One electron on the bare nuclei of C₃H₇NO₃ (SMILES CC(CO)[N+](=O)[O-])

The 14 nuclei of C₃H₇NO₃ are fixed by this idealized Z-matrix, in bohr and degrees:
C1
C2 C1 2.9
C3 C2 2.9 C1 114
O4 C3 2.7 C2 110 C1 65
N5 C2 2.85 C1 109 C3 −120
O6 N5 2.35 C2 117 C1 −115
O7 N5 2.35 C2 118 C1 65
H8 C1 2.05 C2 111 C3 175
H9 C1 2.05 C2 111 C3 −65
H10 C1 2.05 C2 112 C3 55
H11 C2 2.05 C1 109 H8 −60
H12 C3 2.05 C2 111 C1 −175
H13 C3 2.05 C2 112 C1 −55
H14 O4 1.85 C3 107 C2 180
One nonrelativistic electron in ℝ³ has H = −½Δ − Σ Zᵢ/rᵢ in atomic units. We enclose the deepest levels of this ion, C₃H₇NO₃⁵⁵⁺.

Bounds are rounded outwards (lower ones down, upper ones up). Percentages come from the printed numbers.

Near a nucleus Z, the other 13 attract by Φ + U₁ + U₂ + …, where the multipole Uₗ has the angular mean square (Mₗrˡ)²/(2l+1), so M₁ is the field. Its 1s level should be near e = −Z²/2 − Φ. Distances are shown rounded, but all sums use them unrounded.
O4: Φ = 6/5.73 + 6/4.59 + 6/2.7 + 7/7.03 + 8/8.60 + 8/7.99 + 1/7.61 + 1/5.27 + 1/6.40 + 1/5.09 + 1/3.87 + 1/3.86 + 1/1.85 ≈ 9.237, so e ≈ −41.237. The fields, 0.82 from C3, 0.29 from H14, 0.28 from C2, 0.18 from C1 and 9 more, combine to M₁ = 1.59; M₂ = 0.406 and M₃ = 0.168.
N5: Φ = 6/4.68 + 6/2.85 + 6/4.63 + 8/7.03 + 2×8/2.35 + 1/5.08 + 1/6.48 + 1/5.26 + 1/3.94 + 1/5.01 + 1/5.22 + 1/8.31 ≈ 13.935, so e ≈ −38.435. The fields, 1.4 from O6, 1.4 from O7, 0.74 from C2, 0.28 from C3 and 9 more, combine to M₁ = 0.270; M₂ = 0.825 and M₃ = 0.501.
O6: Φ = 6/6.35 + 6/4.44 + 6/6.40 + 8/8.60 + 7/2.35 + 8/4.17 + 1/6.21 + 1/8.02 + 1/7.30 + 1/4.48 + 1/6.28 + 1/7.34 + 1/9.92 ≈ 10.104, so e ≈ −42.104. The fields, 1.3 from N5, 0.46 from O7, 0.30 from C2, 0.15 from C1 and 9 more, combine to M₁ = 2.37; M₂ = 0.683 and M₃ = 0.243.
O7: Φ = 6/5.57 + 6/4.46 + 6/5.41 + 8/7.99 + 7/2.35 + 8/4.17 + 1/6.10 + 1/7.49 + 1/5.24 + 1/6.06 + 1/5.86 + 1/5.07 + 1/8.98 ≈ 10.562, so e ≈ −42.562. The fields, 1.3 from N5, 0.46 from O6, 0.30 from C2, 0.20 from C3 and 9 more, combine to M₁ = 2.34; M₂ = 0.647 and M₃ = 0.237.

Cutting space into disjoint balls and their exterior, with Neumann conditions, lowers every level. For a nucleus alone in a ball of radius d, the slopes of hydrogen's regular s and p solutions at Zd give floors, in units of Z²: O (d = 0.7) has its first two levels above −0.503×64 and −0.181×64; N (d = 0.8) has its first two levels above −0.503×49 and −0.181×49; C (d = 0.7) has no level under −0.522×36; H (d = 0.5) has no level under −3.056. In C2's ball the others attract by at most Σ Z/(distance − 0.7) ≈ 2×6/2.2 + 8/3.89 + 7/2.15 + 8/3.74 + 8/3.76 + 3×1/3.41 + 2×1/3.43 + 1/1.35 + 1/5.47, which rounds up to 17.5. The exterior's potential is harmonic, so it is lowest on some ball's surface. For each ball, here are that attraction, the floors under its first two levels, and the floor under the potential on its surface.
ball | others | first | second | surface
C1 | 13.7 | −32.5 | – | −22.3
C2 | 17.5 | −36.3 | – | −26.1
C3 | 15.8 | −34.6 | – | −24.4
O4 | 11.3 | −43.5 | −22.9 | −22.8
N5 | 19.2 | −43.9 | −28.1 | −28.0
O6 | 12.5 | −44.7 | −24.1 | −24.0
O7 | 13.1 | −45.3 | −24.7 | −24.6
H11 (the worst H) | 15.7 | −18.8 | – | −17.7
So at most 4 levels lie under ρ = −36.3, set by C2's first level, and the ground energy is at least −45.3, against −1568 for the united atom. The balls tried give no ρ a full hartree above the 1s levels of C, so those aren't enclosed.

With that count, Temple's lower bound lies about σ²/(−36.3 − e) under the energy of a trial function with variance σ². A plain 1s has σ² ≈ M₁²/Z² + 9M₂²/2Z⁴ + 45M₃²/Z⁶. The factor 1 + Σ Uₗ(1/(lZ²) + r/((l+1)Z)), over l ≤ L, cancels those multipoles and gains about 9M₁²/4Z⁴ + 15M₂²/2Z⁶ + 525M₃²/8Z⁸.
O4: σ² ≈ 1.59²/64 + 0.406²/910 + 0.168²/5825 ≈ 0.040, and with every remainder bounded it is at most 0.040, costing 0.040/4.94 = 0.0081. Polarizing gains 0.0014 + 4.7×10⁻⁶ + 1.1×10⁻⁷, and leaves σ² ≤ 0.00027, 2.3×10⁻⁵, 1.6×10⁻⁵ for L = 1, 2, 3.
N5: σ² ≈ 0.270²/49 + 0.825²/534 + 0.501²/2614 ≈ 0.0029, and with every remainder bounded it is at most 0.0030, costing 0.0030/2.14 = 0.0014. Polarizing gains 6.8×10⁻⁵ + 4.3×10⁻⁵ + 2.9×10⁻⁶, and leaves σ² ≤ 0.0015, 0.00011, 5.5×10⁻⁶ for L = 1, 2, 3.
O6: σ² ≈ 2.37²/64 + 0.683²/910 + 0.243²/5825 ≈ 0.088, and with every remainder bounded it is at most 0.089, costing 0.089/5.80 = 0.015. Polarizing gains 0.0031 + 1.3×10⁻⁵ + 2.3×10⁻⁷, and leaves σ² ≤ 0.00085, 9.3×10⁻⁵, 7.6×10⁻⁵ for L = 1, 2, 3.
O7: σ² ≈ 2.34²/64 + 0.647²/910 + 0.237²/5825 ≈ 0.086, and with every remainder bounded it is at most 0.087, costing 0.087/6.26 = 0.014. Polarizing gains 0.0030 + 1.2×10⁻⁵ + 2.2×10⁻⁷, and leaves σ² ≤ 0.00077, 8.7×10⁻⁵, 7.2×10⁻⁵ for L = 1, 2, 3.

Lehmann's method treats the 4 functions together: if (H−λ)(H−ρ) is negative on the span of m of them, m levels lie between λ and ρ. Terms between sites are bounded by Cauchy–Schwarz. This and Ritz's upper bounds take 0.5 s of interval arithmetic. The table has each level's enclosure without polarization, its widths before rounding as L grows, and the best enclosure.
level | near | L=0 | widths at L=1, 2, 3 | best | width/Φ
1 | O7 | [−42.576, −42.561] | 0.0001, 1×10⁻⁵, 1×10⁻⁵ | [−42.565035, −42.565024] | 0.0001%
2 | O6 | [−42.120, −42.103] | 0.0001, 1×10⁻⁵, 1×10⁻⁵ | [−42.10689, −42.10687] | 0.0002%
3 | O4 | [−41.2448, −41.2366] | 5×10⁻⁵, 4×10⁻⁶, 3×10⁻⁶ | [−41.238051, −41.238047] | 4×10⁻⁵%
4 | N5 | [−38.4360, −38.4345] | 0.0007, 5×10⁻⁵, 3×10⁻⁶ | [−38.434677, −38.434674] | 2×10⁻⁵%

The O levels spread over at least 1.32, from O7 up to O4. To more digits O6's e is in [−42.1037633, −42.1037632], so level 2 lies between 0.00310 and 0.00313 below it. The balls' −45.3 was 6.4% too low.